Weighted clusters for the spin-1/2 Heisenberg model on the doubly decorated diamond lattice, J = (1, 1)

Spins 1/2 sit on the infinite diamond lattice with two extra sites in a row on every bond. Its 3D cell has ten sites (A1, A2, B1 to B8), and B3(0,−1,0) is B3 shifted by (0,−1,0) cells. Each cell's twelve bonds form two symmetry classes:
class 1, J₁ = 1: A1–B1, A1–B2, A1–B5, A1–B7, A2–B3(0,−1,0), A2–B4, A2–B6, A2–B8 (making four-arm stars)
class 2, J₂ = 1: B1–B3, B2–B4, B5–B6(1,0,0), B7–B8(0,0,−1) (making dimers)
H = Σ J Sᵢ·Sⱼ counts each bond once, with ħ = 1. Bound the ground-state energy per site, e.

Bounds are rounded outwards (lower ones down, upper ones up). Gaps and percentages come from the printed numbers.

Let c₁, c₂ be the means of ⟨S·S⟩ over each class. Then e = 0.8 c₁ + 0.4 c₂. Adding angular momenta shows c₁ + c₂ ≥ −1 on a two-arm star (B1, A1, B3) and 4c₁ ≥ −3/2 on a four-arm star (A1, B1, B2, B5, B7). Multiplying by 0.4 and 0.1 and summing gives e ≥ −0.5500.

Any state bounds e from above. These repeat a unit along the given cell vectors, perhaps with commuting or disjoint gates on top, so that interval arithmetic can evaluate them on the infinite lattice.
optimized unit | repeated by | e ≤
ten unentangled spins | (1,0,0) (0,1,0) (0,0,1) | −0.3 + 10⁻⁶
ten spins with 12 commuting gates exp(−iθSᶻSᶻ), one a bond, in local axes | (1,0,0) (0,1,0) (0,0,1) | −0.4454
one 14-site and one 6-site cluster | (1,0,0) (0,1,2) (0,1,0) | −0.4361
one 14-site and one 6-site cluster joined by four 4-site and one 2-site gate | (1,0,0) (0,1,2) (0,1,0) | −0.4658

For Anderson's cluster bound, spread one cell's total couplings, 8 for c₁ and 4 for c₂, over the matching terms in a cluster, to make an operator W. Averaged over its symmetry copies, ⟨W⟩ = 10e in the ground state, so e ≥ λ/10 for its lowest eigenvalue λ. The weights can be tuned, and other terms added with weights that cancel over equivalent places, since neither changes that average. These are five of 16 clusters tried with tuned weights, each the best trade-off of bound and simplicity in its size range:
I, A1 with one of its four neighbours and one further site: A1, B1, B3
II, A1 with its four neighbours and two further sites: A1, B1, B3, A2(0,1,0), B2, B5, B7
III, A1 with its four neighbours and six further sites: A1, B1, B2, B5, B7, B4, B6(1,0,0), B8(0,0,−1), A2, A2(1,0,0), A2(0,0,−1)
IV, A1 with its four neighbours and eight further sites: A1, B1, B2, B5, B7, B3, B4, B6(1,0,0), B8(0,0,−1), A2, A2(1,0,0), A2(0,1,0), A2(0,0,−1)
V, a class-2 bond with its two neighbours and twelve further sites: B1, B3, A1, A2(0,1,0), B2, B5, B7, B4(0,1,0), B6(0,1,0), B8(0,1,0), B4, B2(0,1,0), B6(1,0,0), B8(0,0,−1), B5(−1,1,0), B7(0,1,1)

The table has certified lower bounds on e, with the number of free weights in brackets. The gap is from a row's best bound to the best trial state's energy, relative to that energy's magnitude, 0.4658.
cluster | sites | bonds by class | equal weights | tuned weights | added pair terms | added four-site terms | gap | seconds
I | 3 | 1+1 | −0.6465 | none free | none free | not run | 39% | <0.1
II | 7 | 5+1 | −0.5293 | −0.5098 (2) | −0.4982 (4) | −0.4975 (6) | 6.8% | <0.1
III | 11 | 7+3 | −0.5177 | −0.4929 (2) | −0.4878 (6) | −0.4873 (63) | 4.6% | 0.9
IV | 13 | 8+4 | −0.5250 | −0.4866 (1) | −0.4865 (2) | none free | 4.4% | 0.5
V | 16 | 8+7 | −0.5006 | −0.4901 (2) | −0.4858 (7) | not run | 4.3% | 19
On V, tuned weights close 30% of the gap from −0.5006 and added pair terms 12%.

Number the sites of IV from 1 to 13. Each row's terms share its weight evenly.
for | terms | equal weight | mean in a ground state of that W | tuned weight
c₁ | 1–2, 1–3, 1–4, 1–5 | 4 | −0.341 | 6.7
c₁ | 6–12, 7–10, 8–11, 9–13 | 4 | −0.584 | 1.3
c₂ | 2–6, 3–7, 4–8, 5–9 | 4 | −0.388 | 4
Equal weights let c₁ be −0.584 on 6–12 but −0.341 on the equivalent 1–2. Tuning gives these two terms the weights 0.33 and 1.7, and both means become −0.332 in a mixture of the tuned W's lowest states. For total Sᶻ = 1/2, 3/2, 5/2, 7/2, 9/2, W's lowest levels are −4.8657, −4.8657, −4.4714, −3.5430, −2.4800, and no other sector goes below the least of them. With these rounded weights, interval Cholesky factorization proves W ≥ −4.8657, so e ≥ −0.4866.

The best lower bound is the table's entry for V with added pair terms, whose certificate isn't printed. So −0.4858 ≤ e ≤ −0.4658, which is 0.1658 to 0.1858 below the unentangled state's −0.3. Quantum Monte Carlo on 640 sites at temperature 1/40 gives an uncertified −0.4726 ± 0.0001, 66% of the way from the lower bound to the upper.
uncertified mean | optimum of cluster V | best trial state | difference × coefficient in e
c₁ | −0.3221 | −0.3100 | 0.0097
c₂ | −0.5702 | −0.5447 | 0.0102
The last column adds up to 0.0199, which differs from cluster V's gap of 0.0200 owing to rounding.

Retuning cluster IV, without added terms, at other values of J₂ gives these bounds, beside its uncertified means:
J₂ | e ≥ | c₁ | c₂
0.25 | −0.3371 | −0.37 | −0.42
0.5 | −0.3825 | −0.36 | −0.48
0.75 | −0.4328 | −0.34 | −0.52
1.25 | −0.5430 | −0.32 | −0.57
1.5 | −0.6015 | −0.31 | −0.60
2 | −0.7241 | −0.28 | −0.63
Used as a trial state at another J₂, the original ground state has energy e + (0.4 c₂)(J₂ − 1), which can't be below that row's bound. Since e ≤ −0.4658, J₂ = 2 gives c₂ ≥ (−0.7241 + 0.4658)/0.4 ≥ −0.646 and J₂ = 0.25 gives c₂ ≤ (−0.3371 + 0.4658)/(−0.3) ≤ −0.429.